Second-order bounds on the dipole moment μ_z of trans-HCSH

HCSH is a chain H–C–S–H′ with dihedral angle τ (0° is cis), with z pointing from C to S and H in the yz plane on the +y side. It has C–H = 1.12 Å, C–S = 1.67 Å, S–H′ = 1.37 Å, ∠HCS = 102°, ∠H′SC = 101° and τ = 180°. Ĥ is the Coulomb Hamiltonian of 8 electrons (16 more are frozen) in 8 orbitals: 8a′² 9a′² 2a″² 10a′² of Hartree–Fock (RHF) in cc-pVDZ, and the 4 virtual combinations closest to the STO-3G space. Its rounded integrals define a finite-basis problem, not the continuum one. Energies are in Eh, with totals counted from E(RHF) = −436.460 Eh. The Fock levels are 8a′ −0.556 (61% on S), 9a′ −0.549 (42% on C), 2a″ −0.435 (84% on S), 10a′ −0.366 (73% on C), 3a″ 0.182 (84% on C), 11a′ 0.373 (49% on S), 12a′ 0.496 (51% on C) and 13a′ 0.598 (50% on H). Percentages are uncertified weights of orbitals on atoms and, below, of vectors in excitations i → a of the RHF determinant (only the largest are listed).

ψ is the lowest of 924 ¹A′ states (in Cs), and A is the dipole moment μ_z, Σqz over all charges q, about the centre of nuclear charge (in D). Operators are projected on these states. Enclose ⟨A⟩ in ψ with a width quadratic in the error of the trial states φ: configuration interaction with at most a given number of unpaired electrons, the seniority. A sharp floor under the second level may be used. Bounds are rounded outwards. Widths are taken from the printed bounds; other table entries, intermediate steps and diagnostics use unrounded values.

As exceptions, shares of the width and ratios quoted in the text come from the printed numbers. The bound s on the sine of φ's angle to ψ is rounded up.

The one-electron matrix of A has the rounded eigenvalues −4.07, −2.59, −2.13, −0.56, 4.66, 5.59, 6.11, 7.3, and the frozen electrons add −7.73. Filling the unrounded ones from either end with 4 pairs gives A₋ = −26.5 ≤ A ≤ A₊ = 39.6. The second ¹A′ level (69% 2a″ → 3a″), rounded down, is β = 0.250. A verified Cholesky factorization of Ĥ − β plus a rank-one term proves that only ψ lies below it (this step needs the whole matrix, and is not timed below). Let E and a be the means in φ, r = (Ĥ − E)φ, σ = ‖r‖ and f = (A − a)φ. By Temple and Eckart, the sine of φ's angle to ψ is at most s = σ/√(σ² + (β − E)²).

For x ⊥ φ, subtracting [Ĥ, |x⟩⟨φ| − |φ⟩⟨x|] from A leaves ⟨A⟩ unchanged since ψ is an eigenstate (the hypervirial theorem). In φ, the mean becomes a′ = a − 2⟨r, x⟩ and the spread ρ = ‖f − Kx‖, where K is Ĥ − E projected off φ. Splitting ψ along and across φ then puts ⟨A⟩ between a′ ∓ 2sρ + s²(A∓ − a′ ∓ 2σ‖x‖), and solving Kx ≈ f removes the term linear in s.

Seniority 4 has E = −0.0511 and σ = 0.01791, so s = 0.01791/√(0.01791² + 0.3011²) ≈ 0.0594. It has a = 1.836, ‖f‖ = 5.763 and ⟨r, f⟩ = −0.000571. On f, K has mean 0.64407 and root mean square 0.67357, so the best multiple is x = (0.64407/0.67357²) f = 1.42 f, with ρ = 5.763×√(1 − (0.64407/0.67357)²) ≈ 1.69. With x minimizing ρ among m vectors f, Kf, …:
m | ms | ρ | ‖x‖ | a′ | 2sρ | lower | upper
0 | – | 5.76 | 0 | 1.836 | 0.684 | 1.0 | 2.7
1 | 4 | 1.69 | 8.18 | 1.838 | 0.200 | 1.53 | 2.18
2 | 12 | 1.07 | 9.23 | 1.840 | 0.127 | 1.61 | 2.11
4 | 22 | 0.495 | 10.2 | 1.840 | 0.0588 | 1.68 | 2.04
8 | 39 | 0.0921 | 10.7 | 1.841 | 0.0109 | 1.72 | 1.99
16 | 58 | 0.00203 | 10.7 | 1.841 | 0.000241 | 1.73 | 1.98

At m = 8 the bounds are 1.841 − 0.0109 − 0.00353×(28.34 + 0.38) and 1.841 + 0.0109 + 0.00353×(37.76 + 0.38). The two terms in ρ are then 8.1% of the width, against 80% at m = 0. The last x is 58% 2a″ → 3a″, 12% 10a′ → 11a′ and 8.7% 10a′ → 12a′, and its largest contributions to a′ − a are 0.0027 (8a′ 2a″ 10a′ → 3a″ 11a′ 12a′), 0.0015 (9a′ 2a″ 10a′ → 3a″ 11a′ 12a′) and 0.00048 (8a′ 9a′ 2a″ → 3a″ 11a′ 12a′).

Diagonalization gives 1.8409, from which these errors are counted. Each row uses the first m within 15% of its best width, and the last column divides its width by 0.374, the distance from RHF's 1.467 to the uncertified true 1.841 (A₋ or A₊ marks a bound no better than that):
φ | dimension | σ | s | error of a | of the last a′ | width at m = 0 | m used | lower | upper | relative width
RHF | 1 | 0.248 | 0.704 | −0.37 | 0.13 | 52 | 1 | −19 | 27 | 120
seniority 0 | 70 | 0.176 | 0.542 | −0.32 | 0.064 | 34 | 2 | −10 | 16 | 70
seniority 2 | 390 | 0.135 | 0.428 | −0.18 | 0.013 | 23 | 4 | −5 | 10 | 40
seniority 4 | 750 | 0.0179 | 0.0594 | −0.0046 | −7.4×10⁻⁵ | 1.7 | 8 | 1.72 | 1.99 | 0.72
seniority 6 | 910 | 0.00212 | 0.00705 | 3.0×10⁻⁶ | −2.7×10⁻⁶ | 0.18 | 16 | 1.8394 | 1.8428 | 0.0091

From seniority 0 to seniority 6, s falls 77-fold, the plain width 190-fold and the corrected one 7600-fold. The RHF value, 1.46682, is first excluded by seniority 4, and seniority 6 proves that correlation in this space raises ⟨A⟩ by 0.3725 to 0.3760 D. ⟨A⟩ is positive, as seniority 4 is the first to prove. Of the uncertified shift, 0.374, changes of occupation (chiefly 2a″ −0.034, 10a′ −0.035, 3a″ +0.053, 11a′ +0.022 and 12a′ +0.021) supply 0.132. The other 0.242 is off-diagonal, A_pq times the density matrix, with its largest terms from 2a″–3a″ (2×2.77×0.100 ≈ 0.55), 10a′–11a′ (2×1.53×(−0.0487) ≈ −0.15) and 10a′–12a′ (2×1.84×(−0.0232) ≈ −0.085).

Changing S–H′ from 1.37 Å, with new orbitals, seniority 6 gives:
S–H′ | RHF | range | s | m | ρ | a′ | lower | upper
1.20 Å | 1.5 | [−26.8, 39.2] | 0.012 | 16 | 0.00061 | 1.8911 | 1.8871 | 1.8962
1.60 Å | 1.36 | [−26.2, 40.3] | 0.015 | 16 | 0.00053 | 1.682 | 1.675 | 1.691
1.80 Å | 1.21 | [−26, 40.8] | 0.020 | 16 | 0.0050 | 1.461 | 1.449 | 1.477
2.20 Å | 0.8 | [−26, 41.4] | 0.032 | 16 | 0.0093 | 0.898 | 0.871 | 0.939

So ⟨A⟩ falls at each step from 1.20 Å to 2.20 Å.